Particular solutions in a notched pentagon

The vertices are A(0, 0), B(2, 0), C(6, 4), D(3, 3) and E(1, 4), anticlockwise. Enclose the lowest eigenvalues of the continuum −∇² with hard walls.

Bounds are rounded outwards (lower ones down, upper ones up), and the relative error ε is rounded up.

In polar coordinates about a corner, with θ = 0 on the next side and continuous across the polygon, write [ν] = J_ν(1.46r) sin νθ. If ν is a multiple of 180°/angle, this vanishes on both adjacent sides. The sum u of the terms below solves −∇²u = 1.46²u exactly, and is fitted to be small on the walls. Every fit starts from an accurate finite-element estimate of the level.

corner | angle | terms | r, θ at (1.8, 1.8) | value there
A | 75.96° | 0.9[2.370] + 0.09[4.739] | 2.546, 45.0° | 0.388
B | 135° | 1.14[4/3] + 0.19[8/3] + 0.47[4] + 0.16[16/3] | 1.811, 51.3° | 0.567
C | 26.57° | −2.36[6.776] | 4.741, 9.2° | −0.526
D | 225° | 1.03[4/5] + 0.62[8/5] + 0.34[12/5] − 1.36[16/5] − 1.28[4] + 0.48[24/5] | 1.697, 71.6° | 0.960
E | 77.47° | −0.86[2.323] + 0.06[4.647] | 2.341, 34.0° | −0.392

side | u at its midpoint, corner by corner | proved bound on its size along the side
AB | −0.4473 + 0.3838 + 0.0637 = 0.0002 | 0.015
BC | −0.1693 + 0.1938 − 0.0337 = −0.0092 | 0.014
CD | −0.1379 + 0.0526 + 0.0933 = 0.0080 | 0.014
DE | −0.0808 − 0.2437 + 0.3231 = −0.0014 | 0.020
EA | 0.1601 − 0.1456 − 0.0149 = −0.0004 | 0.018

On the disc of radius 1.3 about (1.8, 1.8), the angular mean of u is 0.997 J₀(1.46r), whose square integrates to 0.997²π×1.3²(J₀² + J₁²), with J₀ = 0.283 and J₁ = 0.581 at the rim. So ‖u‖ ≥ 1.48. Then ε = (wall maximum)√area/‖u‖ ≤ 0.020√11.5/1.48 ≤ 0.046, and Moler–Payne puts a level between 1.46²/(1 ± ε), in [2.03, 2.24]. It is λ₁, since finite elements prove λ₂ ≥ 4.45. Longer sums, with the wavenumber refitted, give:

terms | relative error ε | lower | upper | time
16 | 0.041 | 2.04 | 2.22 | 0.2 s
24 | 0.0044 | 2.119 | 2.138 | 0.2 s
32 | 0.00055 | 2.1272 | 2.1296 | 0.3 s
40 | 0.00016 | 2.12806 | 2.12875 | 0.3 s
48 | 3.9×10⁻⁵ | 2.12832 | 2.12849 | 0.4 s

With one corner left out and all 32 terms placed at the others, ε is 0.17 without D (ν = 4/5), 0.026 without B (ν = 4/3), 0.0014 without A (ν = 2.370), 0.0012 without E (ν = 2.323) and 0.00076 without C (ν = 6.776).

Higher levels are enclosed in the same way, and numbered by finite-element bounds on their neighbours.

level | the one before ≤ | the next ≥ | ε, 48 terms | enclosure
2 | 2.13 | 5.51 | 8.5×10⁻⁵ | 4.49596 to 4.49673
3 | 4.50 | 7.51 | 0.00012 | 5.5793 to 5.5807
4 | 5.58 | 8.87 | 0.00015 | 7.6286 to 7.6310